Bounds from concavity in the depleted Kondo model on a chain with 7-rings and four sites per cell at n = 1

Spin-½ electrons move on an infinite one-dimensional lattice with sites A, B, C and D in each cell. Each site i of kind B, C or D also has a localized spin ½, labelled i′. Each cell's bonds, with the far end's cell offset in brackets, are of four types:
  α: A–C, A–C(1)
  β: B–D
  γ: C–D
  δ: B–B(1)
Coordination numbers are 2 for A and D, and 3 for B and C.

  H = −Σ_bonds t T_ij + Σ_sites J_K S_i·S_i′,

with T_ij = Σ_σ (c†_iσ c_jσ + h.c.), n_i = n_i↑ + n_i↓ and S_i the spin at i. Here t = 1; J_K = 0 on A; J_K = 2 on B, C and D. There is n = 1 electron per site, and e is the ground-state energy per site. Let x = 2 be the value of J_K where it is not zero. What do energy bounds at other values of x prove about w = ⟨∂H/∂x⟩ per site, in any ground state at x = 2?

Bounds on e and w are rounded outwards (lower ones down, upper ones up). Gaps come from the printed numbers.

Here w = 0.25⟨S_i·S_i′ on B⟩ + 0.25⟨S_i·S_i′ on C⟩ + 0.25⟨S_i·S_i′ on D⟩, averaged over equivalent terms. The ground state at x = 2 is a trial state at any other x, so e(x) ≤ e(2) + (x − 2)w. A lower bound at a larger x therefore limits w from below, and one at a smaller x from above.

Lower bounds come from Anderson's argument. In a symmetry-averaged state equivalent terms have equal means, so one cell of H − μ Σ n_i has the same mean as any cluster operator h with the same total coefficient for each type of term. That mean is at least the lowest level of h over all particle numbers, or the sum of these if several clusters share h. The coefficients are optimized on the sites A0 B0 C0 D0 (I) and B0 B1 D1 B2 (II), and then on A0 B0 C0 D0 B1, there with T_ij and S_i·S_j allowed on further pairs, in 2 s a point. Sites are named by position, so B1 is site B of cell 1. Upper bounds are from matrix-product states of bond dimension up to 56. The gap between the two is given relative to the energy that the upper bound gains over uncorrelated sites, filled at random so as to minimize just the on-site terms.

At x = 2, with sites numbered from 1 as listed, the coefficients on four sites, at μ = 0, round to
  h on I = −2 T_13 − 0.46 T_24 − T_34 + 0.01 S_2·S_2′ + 2 S_3·S_3′ + 1.86 S_4·S_4′.
  h on II = −0.54 T_23 − (T_12 + T_24)/2 + 0.01(S_1·S_1′ + S_4·S_4′)/2 + 1.98 S_2·S_2′ + 0.14 S_3·S_3′.
With 0, 1, 2, … electrons the lowest levels are about 0.00, −3.14, −4.92, −5.937, −5.978, −5.937, −4.92, −3.14, 0.00 on I; 0.00, −1.90, −2.161, −2.208, −2.210, −2.208, −2.161, −1.90, 0.00 on II. The proved minima give e ≥ [−5.9784 − 2.2102]/4 ≥ −2.048.

At x = 4, the coefficients on four sites, at μ = 0, round to
  h on I = −2 T_13 − 0.5 T_24 − T_34 + 0.01 S_2·S_2′ + 4 S_3·S_3′ + 3.93 S_4·S_4′.
  h on II = −0.5 T_23 − (T_12 + T_24)/2 + 0.04(S_1·S_1′ + S_4·S_4′)/2 + 3.95 S_2·S_2′ + 0.07 S_3·S_3′.
The levels are about 0.00, −4.29, −7.21, −7.817, −7.830, −7.817, −7.21, −4.29, 0.00 on I; 0.00, −3.20, −3.270, −3.296, −3.310, −3.296, −3.270, −3.20, 0.00 on II. The proved minima give e ≥ [−7.8304 − 3.3097]/4 ≥ −2.786. Keeping more decimals of the minima gives −2.785.

The table's other lower bounds, including all those on 5 sites, come from separate certificates that are not shown. Unless stated otherwise, what follows uses the better lower bound in each row.
x | lower bound, 4 sites | lower bound, 5 sites | upper bound | uncorrelated sites | gap
0 | −1.731 | −1.791 | – | – | –
0.5 | −1.766 | −1.845 | – | – | –
1 | −1.829 | −1.920 | −1.428 | −0.563 | 46%
1.5 | −1.922 | −2.015 | – | – | –
2 | −2.048 | −2.133 | −1.703 | −1.125 | 60%
3 | −2.381 | −2.443 | – | – | –
4 | −2.785 | −2.832 | −2.563 | −2.250 | 71%
6 | −3.722 | −3.752 | – | – | –
8 | −4.750 | −4.772 | – | – | –

The chords from x = 2 are:
  to 0: w ≤ (−1.703 + 1.731)/2 ≤ 0.014
  to 0.5: w ≤ (−1.703 + 1.766)/1.5 ≤ 0.042
  to 1: w ≤ (−1.703 + 1.829) ≤ 0.126
  to 1.5: w ≤ (−1.703 + 1.922)/0.5 ≤ 0.438
  to 3: w ≥ (−2.381 + 1.703) ≥ −0.678
  to 4: w ≥ (−2.785 + 1.703)/2 ≥ −0.541
  to 6: w ≥ (−3.722 + 1.703)/4 ≥ −0.505
  to 8: w ≥ (−4.750 + 1.703)/6 ≥ −0.508
So −0.505 ≤ w ≤ 0.014, from x = 6 and 0. The trial state has −0.353 (uncertified). With four sites the range is −0.505 to 0.014. The short chord to 3 is not the best, and over so small a step the gap 0.345 amounts to 0.35 in w.

At x = 1 the best chords go to 4 and 0: w ≥ (−2.785 + 1.428)/3 ≥ −0.453 and w ≤ (−1.428 + 1.731) ≤ 0.303, against −0.171 in the trial state.
At x = 4 the best chords go to 8 and 2: w ≥ (−4.750 + 2.563)/4 ≥ −0.547 and w ≤ (−2.563 + 2.048)/2 ≤ −0.257, against −0.483 in the trial state.
These two ranges overlap, so they do not prove that w changes at all. Concavity also fills in the table: e(2.5) is at least the average of −2.048 and −2.381, so at least −2.215, and at most −1.703 + 0.5 × (0.014) ≤ −1.696.